BN¹⁰⁺ at a bond length of 0.25: a two-sided bound from Temple's inequality, with a James–Coolidge function

Electrons 1 and 2 move around two fixed nuclei on the z axis: A, of charge 7, at z = −0.125, and B, of charge 5, at z = 0.125. Electron 1's distances from them are a₁ and b₁, electron 2's are a₂ and b₂, u is the distance between the electrons, and ∇ acts on the coordinates of both. E is the ground-state energy. In atomic units, without the constant Coulomb energy between A and B,
  H = −∇²/2 + V, with V = −7/a₁ − 7/a₂ − 5/b₁ − 5/b₂ + 1/u.
The task is to bound E from both sides, without a basis set. Proved bounds are rounded outwards at each step, starting from unrounded values, and the window comes from the printed bounds.

Use the prolate spheroidal coordinates λ₁ = (a₁ + b₁)/0.25 and μ₁ = (a₁ − b₁)/0.25, let p₁ = λ₁² − μ₁², and likewise for electron 2, so that V = 1/u − 96λ₁/p₁ − 96λ₂/p₂ + 16μ₁/p₁ + 16μ₂/p₂. The ground state is unique and positive, so it is a function of λ₁, μ₁, λ₂, μ₂ and u that is symmetric in 1 and 2. With Δ = ∇²,
  |∇λ₁|² = 64(λ₁² − 1)/p₁, |∇μ₁|² = 64(1 − μ₁²)/p₁, |∇u|² = 2, Δλ₁ = 128λ₁/p₁, Δμ₁ = −128μ₁/p₁, Δu = 4/u,
  ∇λ₁·∇u = (λ₁(p₁ − λ₂² − μ₂² + 64u²) + 2λ₂μ₁μ₂)/(2up₁),
  ∇μ₁·∇u = −(μ₁(−p₁ − λ₂² − μ₂² + 64u²) + 2λ₁λ₂μ₂)/(2up₁),
and likewise with 1 and 2 exchanged. The other products of gradients are 0.

Let E₁ be the next level among states of this form. On these states (H − E)(H − E₁) ≥ 0, as no level lies between. For a trial state with mean ⟨H⟩ < E₁ and variance σ² = ⟨H²⟩ − ⟨H⟩², that gives
  ⟨H⟩ − σ²/(E₁ − ⟨H⟩) ≤ E ≤ ⟨H⟩ (Temple's inequality).
E₁ may be replaced by a proved lower bound that is still above ⟨H⟩, but not by a variational estimate, which is too high. So first bound E₁ from below.

Leaving out the repulsion can only lower each level, and leaves sums of two orbital energies. The two orbitals have opposite angular momenta about the axis, and a larger angular momentum costs more. The lowest such state of this form is 1σ², and every other is at least as high as 1σ2σ or 1π².

To bound the orbital energies from below, let T = (k² − ∇²)/2 for one electron, and let −U be its attraction to the nuclei. By the Birman–Schwinger principle, it has as many levels below −k²/2 as kT⁻¹U has eigenvalues above k. For one nucleus of charge Z, that operator's eigenvalues are Z/n, and its eigenfunctions are the Sturmians of shell n, which are hydrogen-like orbitals that all have the exponent k. Keep the shells n ≤ N on each nucleus, and raise its other eigenvalues to Z/(N + 1). The result is the constant 12/(N + 1) plus an operator of finite rank, whose eigenvalues come from the Sturmians' overlaps, such as (1 + kR) exp(−kR) for two 1s Sturmians a distance R apart. Solving for k, separately for each parity in x and y, gives these lower bounds:
  orbital | N = 1 | N = 2 | N = 3
  1σ | −49.89 | −46.94 | −46.34
  2σ | −29.11 | −23.86 | −22.81
  1π | −18.01 | −16.54 | −16.38
Those for N = 3 were verified in interval arithmetic. They give −69.15 for 1σ2σ and −32.76 for 1π², which proves E₁ ≥ −69.15.

Now take ψ = P exp(−S), with P a polynomial and S = α(λ₁ + λ₂) + β(μ₁ + μ₂). Then
  Hψ = (WP + ∇S·∇P − ΔP/2) exp(−S), with W = V + ΔS/2 − |∇S|²/2.
If every term of P has a factor 1 + u/2 or u², the pole 1/u cancels. The variance is the mean square of Hψ/ψ − ⟨H⟩, the deviation of the local energy. The tables of regions show where that is large, but do not steer the search. Each round screens the unused terms in a fixed list of 46, with rough integrals and exponents. It shortlists the three that look best and, at random, up to three that look poorer, optimizes these more accurately, and keeps whichever gives the least σ². From round 4 on, it also keeps the runner-up, not counting near-ties, if that cuts σ² by a further 12% or so. For each state that is kept, P is optimized again after S is rounded. These rounds are only computed, and the last state is then treated rigorously.

Start with S = 1.1(λ₁ + λ₂) + 0.6(μ₁ + μ₂) and P = 1 + u/2.
Then ⟨H⟩ ≈ −85.7 and σ² ≈ 150. Temple's correction is about 150/17 ≈ 8.8.

Round 1. Of five regions, which may overlap, these have the largest shares of the variance:
  region | probability | share of σ² | mean deviation there
  u < 0.2 | 29% | 29% | 2
  an electron within 0.05 of a nucleus | 8% | 61% | −8
  μ₁μ₂ < −0.4 | 7% | 37% | −16
With the parameters that minimize σ² for each shortlisted term:
  term | its coefficient | ⟨H⟩ | σ²
  u³(μ₁²μ₂ + μ₁μ₂²) | no gain (meaning under about 1%)
  (1 + u/2)(λ₁μ₁² + λ₂μ₂²) | 0.22 | −86.89 | 35.8
  (1 + u/2)(λ₁²μ₁ + λ₂²μ₂) | −0.037 | −85.01 | 134
  (1 + u/2)(μ₁² + μ₂²) | 0.26 | −87.12 | 6.52
  (1 + u/2)(λ₁μ₂² + λ₂μ₁²) | 0.11 | −87.02 | 35.0
  u³(μ₁ + μ₂) | no gain
Keep (1 + u/2)(μ₁² + μ₂²). Rounded, S = 1.1(λ₁ + λ₂) + 0.28(μ₁ + μ₂) and P = (1 + u/2)(1 + 0.26(μ₁² + μ₂²)).
Then ⟨H⟩ ≈ −87.12 and σ² ≈ 6.5. Temple's correction is about 6.5/18 ≈ 0.36.

Round 2. Of five regions, which may overlap, these have the largest shares of the variance:
  region | probability | share of σ² | mean deviation there
  u < 0.2 | 25% | 43% | −1.6
  an electron within 0.05 of a nucleus | 8% | 28% | 0.1
  μ₁μ₂ > 0.4 | 13% | 21% | −1.4
With the parameters that minimize σ² for each shortlisted term:
  term | its coefficient | ⟨H⟩ | σ²
  u² | −0.51 | −87.15 | 4.26
  u²(λ₁ + λ₂) | −0.077 | −87.15 | 4.97
  (1 + u/2)(μ₁³ + μ₂³) | 0.026 | −87.13 | 5.32
  (1 + u/2)(λ₁μ₁μ₂ + λ₂μ₁μ₂) | 0.0077 | −87.12 | 6.35
Keep u². Rounded, S = 1.09(λ₁ + λ₂) + 0.28(μ₁ + μ₂) and P = (1 + u/2)(1 + 0.26(μ₁² + μ₂²)) − 0.5u².
Then ⟨H⟩ ≈ −87.15 and σ² ≈ 4.3. Temple's correction is about 4.3/18 ≈ 0.24.

Round 3. Of five regions, which may overlap, these have the largest shares of the variance:
  region | probability | share of σ² | mean deviation there
  u < 0.2 | 27% | 39% | −0.4
  an electron within 0.05 of a nucleus | 8% | 42% | 0.4
  μ₁μ₂ > 0.4 | 14% | 21% | −0.4
With the parameters that minimize σ² for each shortlisted term:
  term | its coefficient | ⟨H⟩ | σ²
  (1 + u/2)(μ₁³ + μ₂³) | 0.024 | −87.16 | 3.16
  u²(μ₁³ + μ₂³) | 0.15 | −87.16 | 3.56
  u²(λ₁μ₁ + λ₂μ₂) | 0.034 | −87.15 | 4.18
  (1 + u/2)(λ₁²μ₂ + λ₂²μ₁) | no gain
  u³(μ₁³ + μ₂³) | 0.19 | −87.15 | 3.93
  u³ | 0.34 | −87.15 | 4.13
Keep (1 + u/2)(μ₁³ + μ₂³). Rounded, S = 1.09(λ₁ + λ₂) + 0.31(μ₁ + μ₂) and P = (1 + u/2)(1 + 0.26(μ₁² + μ₂²) + 0.026(μ₁³ + μ₂³)) − 0.5u².
Then ⟨H⟩ ≈ −87.16 and σ² ≈ 3.2. Temple's correction is about 3.2/18 ≈ 0.18.

Round 4. Of five regions, which may overlap, these have the largest shares of the variance:
  region | probability | share of σ² | mean deviation there
  u < 0.2 | 27% | 43% | −0.2
  an electron within 0.05 of a nucleus | 8% | 45% | 0.4
  μ₁μ₂ > 0.4 | 14% | 33% | within ±0.05
With the parameters that minimize σ² for each shortlisted term:
  term | its coefficient | ⟨H⟩ | σ²
  u²(λ₁²μ₁ + λ₂²μ₂) | no gain
  (1 + u/2)(λ₁² + λ₂²) | −0.0022 | −87.16 | 3.10
  (1 + u/2)(μ₁²μ₂ + μ₁μ₂²) | −0.012 | −87.16 | 3.02
  u³(μ₁³ + μ₂³) | no gain
  μ₁μ₂u² | −0.25 | −87.16 | 2.84
  u²(λ₁μ₁μ₂ + λ₂μ₁μ₂) | −0.034 | −87.16 | 3.02
Keep μ₁μ₂u². Rounded, S = 1.09(λ₁ + λ₂) + 0.31(μ₁ + μ₂) and P = (1 + u/2)(1 + 0.26(μ₁² + μ₂²) + 0.025(μ₁³ + μ₂³)) − 0.5u² − 0.3μ₁μ₂u².
Then ⟨H⟩ ≈ −87.16 and σ² ≈ 2.9. Temple's correction is about 2.9/18 ≈ 0.16.

Round 5. Of five regions, which may overlap, these have the largest shares of the variance:
  region | probability | share of σ² | mean deviation there
  u < 0.2 | 27% | 43% | −0.2
  an electron within 0.05 of a nucleus | 8% | 45% | 0.6
  μ₁μ₂ > 0.4 | 14% | 29% | −0.1
With the parameters that minimize σ² for each shortlisted term:
  term | its coefficient | ⟨H⟩ | σ²
  (1 + u/2)(λ₁²μ₁ + λ₂²μ₂) | 0.0023 | −87.16 | 2.77
  u²(μ₁² + μ₂²) | −0.13 | −87.16 | 2.58
  u³(μ₁ + μ₂) | no gain
  u²(λ₁μ₁ + λ₂μ₂) | no gain
Two more, within 2% of the best, are left out of the table.
Keep u²(μ₁² + μ₂²). Rounded, S = 1.08(λ₁ + λ₂) + 0.31(μ₁ + μ₂) and P = (1 + u/2)(1 + 0.27(μ₁² + μ₂²) + 0.026(μ₁³ + μ₂³)) − 0.5u² − 0.3μ₁μ₂u² − 0.1u²(μ₁² + μ₂²).
Then ⟨H⟩ ≈ −87.16 and σ² ≈ 2.7. Temple's correction is about 2.7/18 ≈ 0.15.

Round 6. With the parameters that minimize σ² for each shortlisted term:
  term | its coefficient | ⟨H⟩ | σ²
  u³(μ₁²μ₂ + μ₁μ₂²) | −0.15 | −87.16 | 2.56
  u³(λ₁μ₁ + λ₂μ₂) | no gain
  (1 + u/2)(μ₁²μ₂ + μ₁μ₂²) | −0.011 | −87.16 | 2.46
Two more, within 2% of the best, are left out of the table.
Keep (1 + u/2)(μ₁²μ₂ + μ₁μ₂²). Rounded, S = 1.084(λ₁ + λ₂) + 0.303(μ₁ + μ₂) and P = (1 + u/2)(1 + 0.27(μ₁² + μ₂²) + 0.023(μ₁³ + μ₂³) − 0.01(μ₁²μ₂ + μ₁μ₂²)) − 0.5u² − 0.3μ₁μ₂u² − 0.1u²(μ₁² + μ₂²).
Then ⟨H⟩ ≈ −87.16 and σ² ≈ 2.5. Temple's correction is about 2.5/18 ≈ 0.14.

Round 7. Of five regions, which may overlap, these have the largest shares of the variance:
  region | probability | share of σ² | mean deviation there
  u < 0.2 | 27% | 42% | −0.2
  an electron within 0.05 of a nucleus | 8% | 42% | 0.6
  μ₁μ₂ > 0.4 | 14% | 25% | 0.3
With the parameters that minimize σ² for each shortlisted term:
  term | its coefficient | ⟨H⟩ | σ²
  (1 + u/2)(λ₁λ₂μ₁ + λ₁λ₂μ₂) | no gain
  u²(λ₁μ₁μ₂ + λ₂μ₁μ₂) | 0.086 | −87.16 | 2.32
  (1 + u/2)(λ₁²λ₂ + λ₁λ₂²) | no gain
Two more, within 2% of the best, are left out of the table.
Keep u²(λ₁μ₁μ₂ + λ₂μ₁μ₂). Rounded, S = 1.084(λ₁ + λ₂) + 0.305(μ₁ + μ₂) and P = (1 + u/2)(1 + 0.26(μ₁² + μ₂²) + 0.02(μ₁³ + μ₂³) − 0.01(μ₁²μ₂ + μ₁μ₂²)) − 0.5u² − 0.7μ₁μ₂u² − 0.1u²(μ₁² + μ₂²) + 0.09u²(λ₁μ₁μ₂ + λ₂μ₁μ₂).
Then ⟨H⟩ ≈ −87.16 and σ² ≈ 2.4. Temple's correction is about 2.4/18 ≈ 0.13.

Round 8. With the parameters that minimize σ² for each shortlisted term:
  term | its coefficient | ⟨H⟩ | σ²
  u²(μ₁³ + μ₂³) | no gain
  u²(λ₁μ₁² + λ₂μ₂²) | no gain
  (1 + u/2)(λ₁² + λ₂²) | −0.0034 | −87.16 | 2.23
  μ₁μ₂(1 + u/2) | no gain
Two more, within 2% of the best, are left out of the table.
Keep (1 + u/2)(λ₁² + λ₂²). Rounded, S = 1.08(λ₁ + λ₂) + 0.3(μ₁ + μ₂) and P = (1 + u/2)(1 + 0.26(μ₁² + μ₂²) + 0.02(μ₁³ + μ₂³) − 0.01(μ₁²μ₂ + μ₁μ₂²) − 0.003(λ₁² + λ₂²)) − 0.4u² − 0.7μ₁μ₂u² − 0.1u²(μ₁² + μ₂²) + 0.08u²(λ₁μ₁μ₂ + λ₂μ₁μ₂).
Then ⟨H⟩ ≈ −87.16 and σ² ≈ 2.3. Temple's correction is about 2.3/18 ≈ 0.13.

Round 9. Of five regions, which may overlap, these have the largest shares of the variance:
  region | probability | share of σ² | mean deviation there
  u < 0.2 | 27% | 44% | −0.4
  an electron within 0.05 of a nucleus | 8% | 44% | 0.3
  μ₁μ₂ > 0.4 | 14% | 28% | −0.1
With the parameters that minimize σ² for each shortlisted term:
  term | its coefficient | ⟨H⟩ | σ²
  (1 + u/2)(λ₁ + λ₂) | 0.098 | −87.16 | 1.88
  u²(λ₁μ₂² + λ₂μ₁²) | no gain
  u³ | 0.49 | −87.16 | 2.03
  u³(λ₁ + λ₂) | 0.049 | −87.16 | 2.04
  u⁴ | 0.39 | −87.16 | 2.04
Keep (1 + u/2)(λ₁ + λ₂). Rounded, S = 1.13(λ₁ + λ₂) + 0.3(μ₁ + μ₂) and P = (1 + u/2)(1 + 0.32(μ₁² + μ₂²) + 0.025(μ₁³ + μ₂³) − 0.02(μ₁²μ₂ + μ₁μ₂²) − 0.01(λ₁² + λ₂²) + 0.1(λ₁ + λ₂)) − 0.7u² − 0.8μ₁μ₂u² − 0.03u²(μ₁² + μ₂²) + 0.1u²(λ₁μ₁μ₂ + λ₂μ₁μ₂).
Then ⟨H⟩ ≈ −87.16 and σ² ≈ 1.9. Temple's correction is about 1.9/18 ≈ 0.11.

Round 10. With the parameters that minimize σ² for each shortlisted term:
  term | its coefficient | ⟨H⟩ | σ²
  (1 + u/2)(λ₁μ₂² + λ₂μ₁²) | 0.022 | −87.17 | 1.71
  u²(λ₁λ₂μ₁ + λ₁λ₂μ₂) | no gain
Two more, within 2% of the best, are left out of the table.
Keep (1 + u/2)(λ₁μ₂² + λ₂μ₁²). Rounded, S = 1.16(λ₁ + λ₂) + 0.3(μ₁ + μ₂) and P = (1 + u/2)(1 + 0.33(μ₁² + μ₂²) + 0.03(μ₁³ + μ₂³) − 0.017(μ₁²μ₂ + μ₁μ₂²) − 0.01(λ₁² + λ₂²) + 0.15(λ₁ + λ₂) + 0.02(λ₁μ₂² + λ₂μ₁²)) − 0.8u² − μ₁μ₂u² − 0.1u²(μ₁² + μ₂²) + 0.12u²(λ₁μ₁μ₂ + λ₂μ₁μ₂).
Then ⟨H⟩ ≈ −87.17 and σ² ≈ 1.8. Temple's correction is about 1.8/18 ≈ 0.10.

Round 11. Of five regions, which may overlap, these have the largest shares of the variance:
  region | probability | share of σ² | mean deviation there
  u < 0.2 | 27% | 46% | −0.1
  an electron within 0.05 of a nucleus | 8% | 45% | 0.6
  μ₁μ₂ > 0.4 | 14% | 29% | within ±0.05
With the parameters that minimize σ² for each shortlisted term:
  term | its coefficient | ⟨H⟩ | σ²
  u²(λ₁ + λ₂) | 0.11 | −87.17 | 1.56
  u²(μ₁³ + μ₂³) | no gain
Two more, within 2% of the best, are left out of the table.
Keep u²(λ₁ + λ₂). Rounded, S = 1.17(λ₁ + λ₂) + 0.3(μ₁ + μ₂) and P = (1 + u/2)(1 + 0.34(μ₁² + μ₂²) + 0.03(μ₁³ + μ₂³) − 0.02(μ₁²μ₂ + μ₁μ₂²) − 0.015(λ₁² + λ₂²) + 0.19(λ₁ + λ₂) + 0.025(λ₁μ₂² + λ₂μ₁²)) − 1.2u² − 1.3μ₁μ₂u² − 0.1u²(μ₁² + μ₂²) + 0.2u²(λ₁μ₁μ₂ + λ₂μ₁μ₂) + 0.106u²(λ₁ + λ₂).
Then ⟨H⟩ ≈ −87.17 and σ² ≈ 1.6. Temple's correction is about 1.6/18 ≈ 0.089.
One more round still finds a gain, but only 11 rounds were planned, so stop here.

For the last state kept, Neumann's expansion of 1/u reduces the integrals to one dimension, where they were enclosed in interval arithmetic. One term of (Hψ)² has a factor 1/u², which that expansion can't treat. It is the square of a vector's component along the line between the electrons, and where they are close it was bounded by the whole vector's square, which adds a little to the variance. The result is ⟨H⟩ ≈ −87.16538 and σ² ≤ 1.62. Temple's correction is at most 1.62/18.0 ≤ 0.0900, which proves −87.2554 ≤ E ≤ −87.1653, a window of 0.090.